Classical Heisenberg spins on the rectangular lattice, with J₁, J₂, J₃ and J₄

The infinite rectangular lattice consists of the integer points (x, y), with metric R² = x² + 2y². Each site has a classical unit vector S in three dimensions, and H = Σ J Sᵢ·Sⱼ, counting each pair once, with couplings labelled by symmetry class.

class | R² | example | pairs per site
1 | 1 | (0,0) to (1,0) | 1
2 | 2 | (0,0) to (0,1) | 1
3 | 3 | (0,0) to (1,1) | 2
4 | 4 | (0,0) to (2,0) | 1

Bound the ground-state energy per site, E₀, for (J₁, J₂, J₃, J₄) = (4, −2, −1, 1), (−4, −2, 1, 1), (−12, 10, 8, 13) and (−3, 1, 1, 1).

Decimal bounds are rounded outwards (lower ones down, upper ones up). Gaps come from the printed bounds.

The Luttinger–Tisza method relaxes |S| = 1 on every site to ⟨|S|²⟩ = 1 on average. The energy is then a quadratic form in Fourier modes, so E₀ ≥ min λ(k), where λ is Λ = ½ Σ J e^(ik·r), summed over the separations r. Here k·r = ux + vy.
Λ = J₁ cos u + J₂ cos v + 2J₃ cos u cos v + J₄ cos 2u

Symmetric points of the zone give:
k₁ = (0°, 0°): J₁ + J₂ + 2J₃ + J₄
k₂ = (180°, 0°): J₂ + J₄ − J₁ − 2J₃
k₃ = (0°, 180°): J₁ − J₂ − 2J₃ + J₄
k₄ = (180°, 180°): 2J₃ + J₄ − J₁ − J₂

For (4, −2, −1, 1), in terms of each class's mean C = ⟨Sᵢ·Sⱼ⟩, the energy per site is E = 4C₁ − 2C₂ − 2C₃ + C₄ ≥ −9. A squared sum of the spins a, b, c, … of a cluster is never negative, and averaging it over the cluster's symmetry images constrains these means. Brackets give the classes of its pairs. Elaborate squares can do better than simple ones, but are listed only where they match the best bound from λ.
On the straight row a (0,0), b (1,0), c (2,0) [ab, bc in class 1; ac in 4], L₁ = ⟨|a + b + c|²⟩ = 3 + 4C₁ + 2C₄ ≥ 0.
On the rectangle a (0,0), b (1,0), c (0,1), d (1,1) [ab, cd in 1; ac, bd in 2; ad, bc in 3], ⟨|a + b − c − d|²⟩ = 4 + 4C₁ − 4C₂ − 4C₃, so L₂ = 1 + C₁ − C₂ − C₃ ≥ 0. So E + 7/2 = (1/2)L₁ + 2L₂ ≥ 0.
In floating point, λ = 1, −3, 9, −3 at the symmetric points. A numerical search suggests the line k = (q, 0). Along it, with t = cos q, λ = 2t² + 2t − 3, which is least at t = −1/2, where it is −7/2. The least found is −7/2, at k = (120°, 0°).
Coplanar spins at azimuth k·r on the site at r, with k = (120°, 0°), all at polar angle 90° (as whenever none is given), have C = (−1/2, 1, −1/2, −1/2) and E = −7/2. So E₀ = −7/2. Relative to the size of the upper bound, the gaps were 157% (bonds) and 0 (squares). The lower bound used only ⟨|S|²⟩ = 1, so it holds for every mode. The uniform mode has eigenvalue 1, so at magnetization M, E ≥ −7/2 + (9/2)M², and a field h ≥ 9, which adds −hM, saturates the spins.

For (−4, −2, 1, 1), E = −4C₁ − 2C₂ + 2C₃ + C₄ ≥ −9.
On the sites of L₁, L₃ = ⟨|a − b + c|²⟩ = 3 − 4C₁ + 2C₄ ≥ 0.
On the sites of L₂, ⟨|a − b − c + d|²⟩ = 4 − 4C₁ − 4C₂ + 4C₃, so L₄ = 1 − C₁ − C₂ + C₃ ≥ 0. So E + 7/2 = (1/2)L₃ + 2L₄ ≥ 0.
Here λ = −3, 1, −3, 9 at the symmetric points. A numerical search suggests the line k = (q, 0). Along it, with t = cos q, λ = 2t² − 2t − 3, which is least at t = 1/2, where it is −7/2. The least found is −7/2, at k = (60°, 0°).
Coplanar spins with k = (60°, 0°) have C = (1/2, 1, 1/2, −1/2) and E = −7/2. So E₀ = −7/2. The gaps were 157% (bonds) and 0 (squares).

For (−12, 10, 8, 13), E = −12C₁ + 10C₂ + 16C₃ + 13C₄ ≥ −51.
On the sites of L₁, ⟨|2b − a − c|²⟩ = 6 − 8C₁ + 2C₄, so L₅ = 3 − 4C₁ + C₄ ≥ 0.
On (0,0), (2,0), (1,1) [ac, bc in 3; ab in 4], L₆ = ⟨|a + b + c|²⟩ = 3 + 4C₃ + 2C₄ ≥ 0. So E + 31 = 2L₃ + L₅ + 4L₆ + 10(1 + C₂) ≥ 0.
Here λ = 27, 19, −25, 31 at the symmetric points. A numerical search suggests the line k = (q, 180°). Along it, with t = cos q, λ = 26t² − 28t − 23, which is least at t = 7/13, where it is −397/13. The least found is −30.5385, at k = (57.4°, 180°). A grid of N steps along each reciprocal period misses at most B(2π/N)²/8, where B sums bounds on Λ's second derivatives in those phases. With B = 106, the grids N = 8, 64, 8192 (refined only where needed, in interval arithmetic) have the least λ = −29.7990, −30.5309, −30.53846, and so prove E₀ ≥ −38.0, −30.66, −30.5385.
Coplanar spins with k = (57.4°, 180°) have C = (0.53877, −1, −0.53877, −0.41945) and E ≤ −30.5384. So −30.5385 ≤ E₀ ≤ −30.5384. The gaps were 67% (bonds), 1.5% (squares) and 0.00033% (Luttinger–Tisza, all from the grid and rounding).

For (−3, 1, 1, 1), E = −3C₁ + C₂ + 2C₃ + C₄ ≥ −7.
On the sites of L₆, ⟨|a + b + 2c|²⟩ = 6 + 8C₃ + 2C₄, so L₇ = 3 + 4C₃ + C₄ ≥ 0. So E + 5 = (3/4)L₅ + (1/4)L₇ + (1 + C₂) + (1 + C₃) ≥ 0.
Here λ = 1, 3, −5, 5 at the symmetric points. The least found is −5, at k₃.
Collinear spins with k = (0°, 180°) have C = (1, −1, −1, 1) and E = −5. So E₀ = −5. The gaps were 40% (bonds) and 0 (squares).